57 particles with the image-screened repulsion 1/r − 1/√(r² + 1) in a periodic 2D cell

57 identical classical particles lie in a periodic cell of area 57, which is a square. They and their images interact by v(r) = 1/r − 1/√(r² + 1). Enclose e₀, the least value of the energy per particle e.

Bounds, including those on the frustration, are rounded outwards (lower ones down, upper ones up). Gaps come from the printed bounds.

The edges are 7.55, 7.55, and the wave exp(2πik·x) with indices (n₁ n₂) has k² = q/57, where q = n₁² + n₂². Take Ewald's split v = s + w with s = ∫ exp(−τr²) (1 − exp(−τ)) dτ/√(πτ) over τ > π, and let a hat denote the Fourier transform. Then e = b + ½ Σ s(r) + ½ Σ m ŵ(k). The first sum is over a particle's partners and images, averaged over particles, and the second over k ≠ 0, with m = |Σ exp(2πik·x)|²/3249. The constant is b = [ŵ(0) − w(0)]/2 = 1.64042. Both sums are nonnegative, so e₀ ≥ 1.6404.

A Bravais lattice fits if its reciprocal basis has integer indices with determinant ±57. The best found are:
basis | q | first three r (partners) | ½ Σ s | ½ Σ m ŵ | e, at most
(7 −3) (5 6) | 58, 61 | 1.009 (2), 1.034 (2), 1.221 (2) | 0.02186 | 0.02047 | 1.68275
(7 −2) (4 7) | 53, 65 | 0.964 (2), 1.068 (2), 1.257 (2) | 0.02396 | 0.02237 | 1.68675
(1 7) (8 −1) | 50, 65 | 0.937 (2), 1.068 (2), 1.408 (2) | 0.027042 | 0.025142 | 1.6927
(6 −3) (1 9) | 45, 82 | 0.889 (2), 1.199 (2), 1.221 (2) | 0.0325 | 0.0300 | 1.7030
The best of 304 numerical descents is lower by 0.00278. A particle's nearest partners average 0.035 at 0.92, 0.14 at 0.94, 0.28 at 0.99–1.00, 0.14 at 1.03, 4.77 at 1.05–1.12 and 0.28 at 1.14–1.15, and its verified energy gives e₀ ≤ 1.67997.

Following Delsarte and Yudin, move a function g(x) = Σ g_k cos(2πk·x)/57 from the first sum to the second. Both stay nonnegative if g lies below s summed over images and g_k ≥ −ŵ(k), and the bound rises by [g₀ − g(0)]/2. Linear programs find g, and Taylor bounds on boxes prove the inequality. Gaps are relative to the 0.0396 between b and the upper bound. Unused waves have g_k = 0, so their ½ Σ m ŵ is dropped, which is listed for the best trial on the same scale. The relaxed (dual) optimum can give an unused wave an impossible m ≤ −0.002, and the first with k² < 5.5 is named.
q up to | waves | lower bound | gap | dropped | violated | seconds
18 | 60 | 1.6431 | 93% | 48% | m(4 2) = −0.44 | 0.1
37 | 120 | 1.6549 | 63% | 47% | m(6 2) = −0.31 | 0.2
61 | 192 | 1.6592 | 52% | 43% | m(9 1) = −0.022 | 0.2
125 | 400 | 1.67752 | 6.2% | under 0.1% | m(8 8) = −0.13 | 0.5
185 | 592 | 1.67791 | 5.2% | under 0.1% | m(14 1) = −0.015 | 0.8
281 | 884 | 1.67793 | 5.2% | under 0.1% | m(13 11) = −0.020 | 1.0
So 1.67793 ≤ e₀ ≤ 1.67997.

Some waves of the best certificate, with m averaged over those related by symmetry (uncertified; 0 means zero within the solvers' tolerance):
indices | number | q | k | ŵ | ŵ + g_k | m, relaxed | m, trial
(1 0) | 4 | 1 | 0.132 | 2.31 | 2.37 | 0 | 7×10⁻⁷
(1 1) | 4 | 2 | 0.187 | 1.77 | 1.82 | 0 | 1×10⁻⁶
(2 0) | 4 | 4 | 0.265 | 1.21 | 1.24 | 0 | 1×10⁻⁶
(4 2) | 8 | 20 | 0.592 | 0.195 | 0.186 | 0 | 0.00014
(6 3) | 8 | 45 | 0.889 | 0.0263 | 0.0110 | 0 | 0.0013
(7 0) | 4 | 49 | 0.927 | 0.0196 | 0.00601 | 0 | 0.0012
(5 5) | 4 | 50 | 0.937 | 0.0183 | 0.00497 | 0 | 0.0026
(7 1) | 8 | 50 | 0.937 | 0.0183 | 0.00509 | 0 | 0.00062
(6 4) | 8 | 52 | 0.955 | 0.0158 | 0.0034 | 0 | 0.0063
(7 2) | 8 | 53 | 0.964 | 0.0147 | 0.0029 | 0 | 0.0024
(7 3) | 8 | 58 | 1.009 | 0.0104 | 0.00086 | 0 | 0.0057
(6 5) | 8 | 61 | 1.034 | 0.00841 | 0.00011 | 0 | 0.013
(8 0) | 4 | 64 | 1.060 | 0.00684 | 0 | 0.33 | 0.39
(7 4) | 8 | 65 | 1.068 | 0.00638 | 0 | 0.37 | 0.43
(8 1) | 8 | 65 | 1.068 | 0.00638 | 0 | 0.019 | 0.0089
(8 2) | 8 | 68 | 1.092 | 0.00520 | 0 | 0.13 | 0.0038
(6 6) | 4 | 72 | 1.124 | 0.00397 | 0 | 0.13 | 0.0079
(8 3) | 8 | 73 | 1.132 | 0.00371 | 5.5×10⁻⁵ | 0 | 0.0014
(7 5) | 8 | 74 | 1.139 | 0.00347 | 0 | 0.0041 | 0.0090
(8 4) | 8 | 80 | 1.185 | 0.00233 | 0.00052 | 0 | 0.015
(9 0) | 4 | 81 | 1.192 | 0.00218 | 0.00056 | 0 | 0.021
Over all waves, and from unrounded values, the trial's ½ Σ (ŵ + g_k) m is 51% of the gap, with 5% from (4 2), and its pairs' s − g is the rest.

The infinite triangular crystal has e = 1.67780. This cell provably frustrates it, by between 0.00013 and 0.0022 per particle.